Ground-state energy of soft matter in 3 dimensions with the Hertzian repulsion max(0, 1 − r/2.2)^(5/2)

Identical classical particles lie in 3 dimensions at mean density 1, with the pair energy v(r) = max(0, 1 − r/2.2)^(5/2). They may coincide. Bound e₀, the infimum of the energy per particle e over all periodic configurations, with any cell and any number of particles in it.

Bounds are rounded outwards (lower ones down, upper ones up). Unless stated otherwise, gaps come from the printed bounds, and shares of the gap are rounded so that they add up.

Poisson summation gives, for any smooth and rapidly falling radial h,
e = [ĥ(0) − h(0)]/2 + ½ Σ n (v − h)(r) + ½ Σ m ĥ(k),
where n is the mean number of partners at distance r, m ≥ 0 is the Bragg intensity at |k| > 0 (1 for each reciprocal vector of a lattice), and transforms use exp(−2πik·x). The first term is Cohn and Kumar's bound if h ≤ v and ĥ ≥ 0. Numerically v̂(0) = 3.0893, and v̂ stays above −10⁻⁵ up to k = 4.

The best trial crystal from a wider scan, and four of its rivals, with each pair on a site costing v(0) = 1. Both v and e use the unrounded r, and e covers all shells, with the tail bounded.
crystal | per site | first three r (n) on other sites | v(r) | e, at most
bcc | 1 | 1.091 (8), 1.26 (6), 1.782 (12) | 0.180, 0.119, 0.0158 | 1.18090
ideal hcp | 1 | 1.122 (12), 1.587 (6), 1.833 (2) | 0.168, 0.0409, 0.0114 | 1.18345
fcc | 1 | 1.122 (12), 1.587 (6), 1.944 (24) | 0.168, 0.0409, 0.00461 | 1.18543
simple cubic | 2 | 1.26 (12), 1.782 (24), 2.182 (16) | 0.119, 0.0158, 5.85×10⁻⁶ | 1.406
diamond | 2 | 1.091 (8), 1.782 (24), 2.089 (24) | 0.180, 0.0158, 0.000567 | 1.418

A certificate of degree 3. With x = 0.5πr² and y = πk²/0.5, the transform takes x, x², x³ times e⁻ˣ to 1.5 − y, 3.75 − 5y + y², 13.125 − 26.25y + 10.5y² − y³ times 0.5^(−3/2) e⁻ʸ. So
h = (0.611 + 0.103x + 0.15x² − 0.0244x³) e⁻ˣ has
ĥ = 0.5^(−3/2) (1.00775 − 0.2125y − 0.1062y² + 0.0244y³) e⁻ʸ.
Interval arithmetic proves h ≤ v and ĥ ≥ 0. It's nearly tight at r = 1.12 (v = 0.1689, h = 0.1686), r = 2.09 (v = 0.0005590, h = 0.0005213) and k = 0.77 (ĥ = 0.00026). With ĥ(0) = 2.8503 it gives e₀ ≥ 1.119.

Higher degrees, verified in the same way, with the best of five widths. Gaps are relative to the correlation energy, 0.3638, by which the upper bound undercuts the 1.5447 of uncorrelated particles. The shells (uncertified) are the first with a weight over 0.001 in the relaxed optimum, the cheapest n, m ≥ 0 that obey Poisson's formula to that degree. No configuration need have them.
degree | x/πr² | r (n) | k (m) | lower bound | gap | seconds (for that width)
3 | 0.5 | 1.119 (13.1), 2.094 (71.2) | 0.765 (0.96) | 1.1225 | 16% | 0.05
7 | 0.5 | 1.129 (12.2), 1.486 (3.87), 2 (37.9) | 1.137 (13.1) | 1.17260 | 2.3% | 0.06
15 | 0.8 | 1.134 (12.8), 1.658 (6.95), 2.028 (33.6) | 1.134 (12.8), 1.692 (8.7) | 1.17653 | 1.2% | 0.1
27 | 1 | 1.134 (12.8), 1.671 (7.43), 2.034 (33.2) | 1.135 (12.8), 1.682 (8) | 1.17672 | 1.1% | 0.2
41 | 0.8 | 1.134 (12.8), 1.672 (7.46), 2.034 (33.2) | 1.135 (12.8), 1.681 (7.96) | 1.17674 | 1.1% | 0.4
So 1.17674 ≤ e₀ ≤ 1.18090.

The gap, from unrounded values, shell by shell in the best trial state:
shell | n or m | share of gap
r = 1.091 | 8 | 8.0%
r = 1.26 | 6 | 15.8%
r = 1.782 | 12 | 2.9%
k = 1.122 | 12 | 3.5%
k = 1.587 | 6 | 18.1%
k = 1.944 | 24 | 13.4%
Farther shells supply 38.3%.

The last h also proves e₀ ≥ 1.470662ρ − 0.293922 at every density ρ.